Casimir bounds for spins 2 on a pentagonal prism

All 10 sites have spin s = 2. H = Σ J Sᵢ·Sⱼ over 15 bonds:
J = 2 on 1–2, 1–5, 2–3, 3–4, 4–5, 6–7, 6–10, 7–8, 8–9, 9–10
J = 1 on 1–6, 2–7, 3–8, 4–9, 5–10
Bound E₀, the lowest of its 9,765,625 energies, by splitting H into solvable pieces.

Bounds are rounded outwards (lower ones down, upper ones up). Gaps, the slack and its shares come from the printed numbers.

If H is a sum of pieces, E₀ is at least the sum of their lowest eigenvalues. S(A) sums the spins on the sites A, so S(A)² = Σ s(s+1) + 2Σ Sᵢ·Sⱼ. Two such spins of sizes a and b, coupled to c (written a ⊗ b → c), have S(A)·S(B) = [c(c+1) − a(a+1) − b(b+1)]/2. Images are under the 20 symmetries generated by (2 5)(3 4)(7 10)(8 9), (1 2 3 4 5)(6 7 8 9 10) and (1 6)(2 7)(3 8)(4 9)(5 10).

Minimizing each bond, E₀ ≥ −10×2×2×(2 + 1) − 5×2×(2 + 1) = −150. That would need S₁·S(2,5,6) = −3×6 = −18, below its minimum −14.

A star is a site with some of its neighbours. A linear program shares the couplings among stars:
  0.5 S₁·S(2,5,6) ≥ −0.5×2×(6 + 1) = −7 [10 images]
  0.5 S₁·S(2,5) ≥ −0.5×2×(4 + 1) = −5 [10 images]
Pairs in several pieces get their full J: 4×0.5 = 2 on 1–2; 2×0.5 = 1 on 1–6 (and pairs equivalent by symmetry). So E₀ ≥ −10×7 − 10×5 = −120. Bicliques such as S(1,7)·S(2,6) gain nothing.

S(A)², S(B)² and S(A)·S(B) commute, so mixed pieces are solvable too, bonded or not:
  0.18 S(1…5)·S(6…10) + 0.285 S(1…5)² + 0.285 S(6…10)² is least at 0 ⊗ 0 → 0: 0.18×0 + 0.285×0 + 0.285×0 = 0
  −0.58 S₁·S(3,4,7,8,9,10) + 0.14 S(3,4,7,8,9,10)² is least at 2 ⊗ 4 → 6: −0.58×8 + 0.14×20 = −1.84 [10 images]
  −0.15 S₁·S(3,4,6,7,10) + 0.05 S(3,4,6,7,10)² is least at 2 ⊗ 3 → 5: −0.15×6 + 0.05×12 = −0.3 [10 images]
  −0.03 S₁·S(3,4,7,10) + 0.005 S(3,4,7,10)² is least at 2 ⊗ 6 → 8: −0.03×12 + 0.005×42 = −0.15 [10 images]
Pairs in several pieces get their full J: 0.57 + 4×0.28 + 3×0.1 + 0.01 = 2 on 1–2; 0.57 + 3×0.28 + 0.1 + 0.01 − 2×0.03 − 2×0.15 − 2×0.58 = 0 on 1–3; 4×0.28 + 0.18 − 2×0.15 = 1 on 1–6; 4×0.28 + 0.18 + 2×0.1 + 2×0.01 − 2×0.03 − 2×0.15 − 2×0.58 = 0 on 1–7; 2×0.28 + 0.18 + 4×0.1 + 2×0.01 − 2×0.58 = 0 on 1–8 (and pairs equivalent by symmetry). Subtract the squares' s(s+1) terms, 13.95×6 = 83.7. So E₀ ≥ −10×1.84 − 10×0.3 − 10×0.15 − 83.7 = −106.6.

Any state's mean energy bounds E₀ from above. A collinear state with 2, 4, 5, 6, 8 down frustrates 4–5, 9–10 and gives −8×8 − 5×4 + 2×8 = −68. In a coupled state Sᵢ acts as gᵢS(A) (projection theorem), with g = 1 at first. Joining A to B adds the energy K times the product S(A)·S(B), where K = Σ J gᵢgⱼ over the bonds between them:
  Align S(1,10) to 4: g = 1/2.
  Align S(3,7) to 4: g = 1/2.
  Align S(4,8) to 4: g = 1/2.
  Align S(5,9) to 4: g = 1/2.
  S₂ with S(3,7), 2 ⊗ 4 → 2: product (6 − 6 − 20)/2 = −10, K = 2×(1/2) + 1×(1/2) = 1.5, energy −15; g scales by (6 − 10)/6 = −2/3 and 5/3.
  S(1,10) with S₆, 4 ⊗ 2 → 2: product (6 − 20 − 6)/2 = −10, K = 1×(1/2) + 2×(1/2) = 1.5, energy −15; g scales by (20 − 10)/6 = 5/3 and −2/3.
  S(2,3,7) with S(4,8), 2 ⊗ 4 → 2: product (6 − 6 − 20)/2 = −10, K = 2×2×(1/2)×(5/6) + 1×(1/2)×(5/6) = 25/12, energy −125/6; g scales by (6 − 10)/6 = −2/3 and 5/3.
  S(1,6,10) with S(5,9), 2 ⊗ 4 → 2: product (6 − 6 − 20)/2 = −10, K = 2×2×(1/2)×(5/6) + 1×(1/2)×(5/6) = 25/12, energy −125/6; g scales by (6 − 10)/6 = −2/3 and 5/3.
  S(1,5,6,9,10) with S(2,3,4,7,8), 2 ⊗ 2 → 0: product (0 − 6 − 6)/2 = −6, K = 2×2×(−5/9)×(4/9) + 2×2×(5/6)×(5/6) + 1×(5/6)×(5/6) = 805/324, energy −805/54.
So E₀ ≤ −2×15 − 2×125/6 − 805/54 = −4675/54, with S = 0.

method | certified E₀ | relative gap to −100.35
15 bonds | ≥ −150.00 | 49%
+ 40 stars | ≥ −120.00 | 20%
+ 5 bicliques | ≥ −120.00 | 20%
31 pieces as above | ≥ −106.60 | 6.2%
best mixed pieces found (0.2 s) | ≥ −106.29 | 5.9%
SDP, ⟨O†O⟩ ≥ 0 for O linear in the spins (5 moments, <0.1 s) | ≥ −127.09 | 27%
SDP, O quadratic (76 moments, 0.1 s) | ≥ −102.04 | 1.7%
collinear | ≤ −68.00 | 32%
coupled | ≤ −86.57 | 14%
matrix-product state (80 multiplets kept, S = 0, 3 s) | ≤ −100.35 | 0

Uncertified ⟨Sᵢ·Sⱼ⟩, averaged over images, in the matrix-product state (coupled state in brackets): −3.95 (−3.20) on 1–2, −4.25 (−4.50) on 1–6. The last split's slack, −100.35 + 106.6 = 6.25, divides among its pieces by how far their means in that state (from unrounded correlations) exceed their minima:
piece | mean | minimum | share with images
−0.58 S₁·S(3,4,7,8,9,10) + 0.14 S(3,4,7,8,9,10)² | −1.577 | −1.84 | 42%
−0.15 S₁·S(3,4,6,7,10) + 0.05 S(3,4,6,7,10)² | −0.065 | −0.3 | 38%
0.18 S(1…5)·S(6…10) + 0.285 S(1…5)² + 0.285 S(6…10)² | 1.02 | 0 | 16%
−0.03 S₁·S(3,4,7,10) + 0.005 S(3,4,7,10)² | −0.125 | −0.15 | 4%